Three different atoms in a one-dimensional trap

Atoms A, B and C of masses 1, 1 and 6 move on a continuous line, each in a harmonic trap with ħ = ω = 1. Pairs repel by gδ(x − x′), with g(AB) = 0.5, g(AC) = 10 and g(BC) = 3. E is the lowest level of even parity of the internal motion, without the centre of mass's ½.

Bounds are rounded outwards (lower ones down, upper ones up). Gaps come from the printed numbers.

In mass-scaled coordinates this is a plane oscillator, where a pair of reduced mass μ makes a δ line of strength γ = g√μ: 0.5√(1/2) = 0.35355 for AB, 10√(6/7) = 9.2582 for AC and 3√(6/7) = 2.7775 for BC. Each ordering fills a wedge of angle φ, with cos²φ = (1/2) × (6/7)/1² = 3/7 (49.11°) for BAC, cos²φ = (1/2) × (6/7)/1² = 3/7 (49.11°) for ABC and cos²φ = (6/7) × (6/7)/6² = 1/49 (81.79°) for ACB. Free levels are 1, 3, 3, 3, 5, 5, 5, 5, …, and hard cores on all three pairs give 1 + 180°/81.79° in ACB, so 1 ≤ E ≤ 3.201.

In the free state with (0, 0) quanta along and across AB, √π V = 0.35355 + 9.2582 + 2.7775 ≈ 12.389, so first order estimates 1 + 12.389/√π = 7.990, beyond even the hard-core value.

Weinstein weakens each line by letting it act on only n Hermite modes. With G their free resolvent, each negative eigenvalue of 1/γ + G(ε) is a level lifted above ε. Take ε = 2.28 and the mode exp(−x²/2), which leaves 1.78 for the motion across. On one line G = Γ(−0.64)/2Γ(−0.14) = 0.2452. Between lines √π G = Σⱼ C(2j, j) 4⁻ʲ cos²ʲφ/(2j + 1 − ε):
AB and AC: −1/1.28 + (3/14)/0.72 + (27/392)/2.72 + (135/5488)/4.72 + 0.00922/6.72 + …, so the whole series gives G = −0.2545
AB and BC: −1/1.28 + (3/14)/0.72 + (27/392)/2.72 + (135/5488)/4.72 + 0.00922/6.72 + …, so G = −0.2545
AC and BC: −1/1.28 + (1/98)/0.72 + (3/19208)/2.72 + 2.66×10⁻⁶/4.72 + 4.74×10⁻⁸/6.72 + …, so G = −0.4327.
On AB, AC and BC, 1/γ + G = [[2.8284 + 0.2452, −0.2545, −0.2545], [−0.2545, 0.1080 + 0.2452, −0.4327], [−0.2545, −0.4327, 0.3600 + 0.2452]], with eigenvalues −0.013, 0.929 and 3.12. Of one free level under 2.28, none can stay, so E ≥ 2.28. At 2.33, [[3.122, −0.225, −0.225], [−0.225, 0.401, −0.416], [−0.225, −0.416, 0.653]] lifts zero of one, too few.

Rayleigh–Ritz with polynomials in each wedge's polar coordinates gives upper bounds. Gaps are relative to the shift from 1, about 1.69.
n | trial functions | lower | upper | gap | time
1 | 7 | 2.28 | 2.82 | 32% | 0.12 s
2 | 19 | 2.647 | 2.688 | 2.4% | 0.15 s
4 | 61 | 2.6799 | 2.6864 | 0.38% | 0.18 s
8 | 127 | 2.6848 | 2.6864 | 0.095% | 0.26 s
16 | 271 | 2.68589 | 2.68632 | 0.025% | 0.51 s
32 | 433 | 2.68619 | 2.68632 | 0.0077% | 1.2 s
So 2.68619 ≤ E ≤ 2.68632. Eight modes give 2.517 without AB (whose trial ⟨V⟩ is 0.124), 1.794 without AC (whose trial ⟨V⟩ is 0.106) and 1.986 without BC (whose trial ⟨V⟩ is 0.255).

The same methods enclose the other low levels of this symmetry.
level | free | bounds (lower at n = 8) | all cores hard
second | 3 | [3.145423, 3.145425] | 1 + 180°/49.11° ≈ 4.665 in BAC
third | 3 | [4.335784, 4.335844] | 1 + 180°/49.11° ≈ 4.665 in ABC
fourth | 3 | [4.5824, 4.5871] | 3 + 180°/81.79° ≈ 5.201 in ACB
fifth | 5 | [5.132138, 5.132142] | 1 + 360°/81.79° ≈ 5.402 in ACB
sixth | 5 | [5.170487, 5.170494] | 3 + 180°/49.11° ≈ 6.665 in BAC

Scaling all couplings:
g(AB), g(AC), g(BC) | lower at n = 16 | upper
0.05, 1, 0.3 | 1.529921 | 1.529963
0.25, 5, 1.5 | 2.33075 | 2.33113
1, 20, 6 | 2.98161 | 2.98192
5, 100, 30 | 3.170562 | 3.170645